Freezing one spin at a time: a lower bound for heptafulvalene in the Hubbard model

The molecule is C₁₄H₁₂, with the SMILES C1=CC=CC(=C2C=CC=CC=C2)C=C1. Its 14 carbons, numbered in that order, have one π orbital each, and the 15 bonds are 1–2–…–12, 13–14, 1–14, 5–13 and 6–12. The Hamiltonian is H = −t Σ hᵢⱼ + U Σ nᵢ↑nᵢ↓, where hᵢⱼ = Σσ (c†ᵢσ cⱼσ + h.c.) hops along a bond. Here t = 1 and U = 2, so energies are in units of t.

We bound E₀, the lowest energy of this finite lattice model with 14 π electrons, from below using only 14×14 matrices.

Bounds are rounded outwards (lower ones down, upper ones up), unless marked “about”. Gaps and percentages come from the printed numbers.

The Hückel levels are −2.263, −1.912, −1.516, −1.247 (twice), −1, 0.183, 0.445 (twice), 0.714, 1.596, 1.802 (twice) and 2.199, so 14 free electrons close a shell below a gap of 0.262. Minimizing the one-body part and the interaction separately gives about −18.00. From above, the best determinant found, which breaks spin symmetry with |n↑ − n↓| up to 0.34, gives −11.078 and a matrix-product state of bond dimension 200 gives E₀ ≤ −12.046, a correlation energy of 0.968.

Every multiplet has a state with seven electrons of each spin. Write H = H↑ + H↓, where H↑ has the up spins' one-body terms and half of the interaction. The down electrons don't move in H↑ (a Falicov–Kimball model), so its minimum is found by freezing them on seven atoms, raising those by 1, and filling the lowest seven levels. H↓ has the same minimum. There are 3,432 patterns, in 522 symmetry classes, and all were bounded in interval arithmetic in 0.05 s. These are the lowest eight and the highest two. A bond is cut if just one of its ends holds a frozen electron.

frozen on | equivalent patterns | bonds cut | moving electrons there | energy ≥
{1, 3, 5, 7, 9, 11, 13} | 8 | 13 | 2.10 | −6.3158
{1, 4, 6, 7, 9, 11, 13} | 8 | 13 | 2.14 | −6.2816
{1, 3, 6, 8, 9, 11, 13} | 8 | 13 | 2.11 | −6.2622
{1, 3, 4, 7, 9, 11, 13} | 8 | 12 | 2.23 | −6.2430
{1, 4, 6, 8, 9, 11, 13} | 8 | 13 | 2.14 | −6.2388
{1, 2, 4, 7, 9, 11, 13} | 4 | 12 | 2.26 | −6.2260
{1, 4, 5, 7, 9, 11, 13} | 8 | 11 | 2.27 | −6.2239
{1, 3, 7, 8, 9, 11, 13} | 8 | 10 | 2.30 | −6.2220
{1, 2, 6, 7, 8, 11, 12} | 2 | 5 | 2.94 | −5.7891
{2, 3, 4, 5, 6, 7, 8} | 8 | 4 | 2.72 | −5.7871

With {1, 3, 5, 7, 9, 11, 13} frozen, the filled levels are −1.856, −1.471, −1.121, −0.863, −0.822, −0.583 and 0.401, and the next is 0.949. No pattern cuts more than its 13 bonds. Before rounding, the filled levels add up to the table's first energy, so E₀ ≥ 2×(−6.3158) = −12.6316. That closes 90% of the distance from −18.00 to the upper bound and leaves 60% of the correlation energy.

Nothing yet makes the frozen and the moving electrons share one density, as the two spins do at Sᶻ = 0 in any multiplet. Adding Σ wᵢ(nᵢ↑ − nᵢ↓) to H↑ and subtracting it from H↓ leaves H unchanged, and keeps the halves mirror images. A moving electron now pays wᵢ and a frozen one −wᵢ. The table gives mean densities per spin and atom for the pattern above, each rounded on its own, and tuned values of w, with w₁ = 0.

equivalent atoms | frozen | moving | trial state | w
1, 2, 9, 10 | 1/2 | 0.49 | 0.49 | 0
3, 8, 11, 14 | 1/2 | 0.50 | 0.51 | 0.03
4, 7, 12, 13 | 1/2 | 0.50 | 0.49 | 0.05
5, 6 | 1/2 | 0.52 | 0.53 | 0.15

lowest patterns now | bonds cut | filled levels' sum ≥ | Σw over the pattern | energy ≥
{1, 3, 5, 7, 9, 11, 13} | 13 | −6.0017 | 0.31 | −6.3117
{1, 3, 5, 6, 7, 9, 11} | 12 | −5.8990 | 0.41 | −6.3090
{1, 4, 6, 7, 9, 11, 13} | 13 | −5.9768 | 0.33 | −6.3068
{4, 5, 6, 7, 9, 11, 13} | 8 | −5.8267 | 0.48 | −6.3067
{1, 3, 5, 6, 8, 11, 13} | 12 | −5.8599 | 0.44 | −6.2999
{2, 4, 5, 6, 7, 9, 11} | 10 | −5.8586 | 0.43 | −6.2886

So E₀ ≥ 2×(−6.3117) = −12.6234, and the gap shrinks by 1%, to 60% of the correlation energy. For other U and electron numbers N the same steps give:

U | N | a lowest pattern at w = 0 | bonds cut | E₀ ≥ | with tuned w | E₀ ≤ (determinant)
−4 | 14 | {1, 3, 5, 7, 9, 11, 13} | 13 | −37.283 | −37.281 | −34.306
0.5 | 14 | {1, 2, 4, 7, 9, 12, 13} | 12 | −16.412 | −16.384 | −16.248
4 | 14 | {1, 3, 5, 7, 9, 11, 13} | 13 | −9.283 | −9.281 | −6.306
8 | 14 | {1, 3, 5, 7, 9, 11, 13} | 13 | −5.761 | −5.761 | −3.226
16 | 14 | {1, 3, 5, 7, 9, 11, 13} | 13 | −3.139 | −3.139 | −1.622
2 | 12 | {1, 4, 7, 9, 11, 13} | 12 | −14.255 | −14.214 | −13.226
2 | 16 | {2, 3, 4, 5, 6, 8, 11, 14} | 10 | −9.627 | −9.553 | −8.243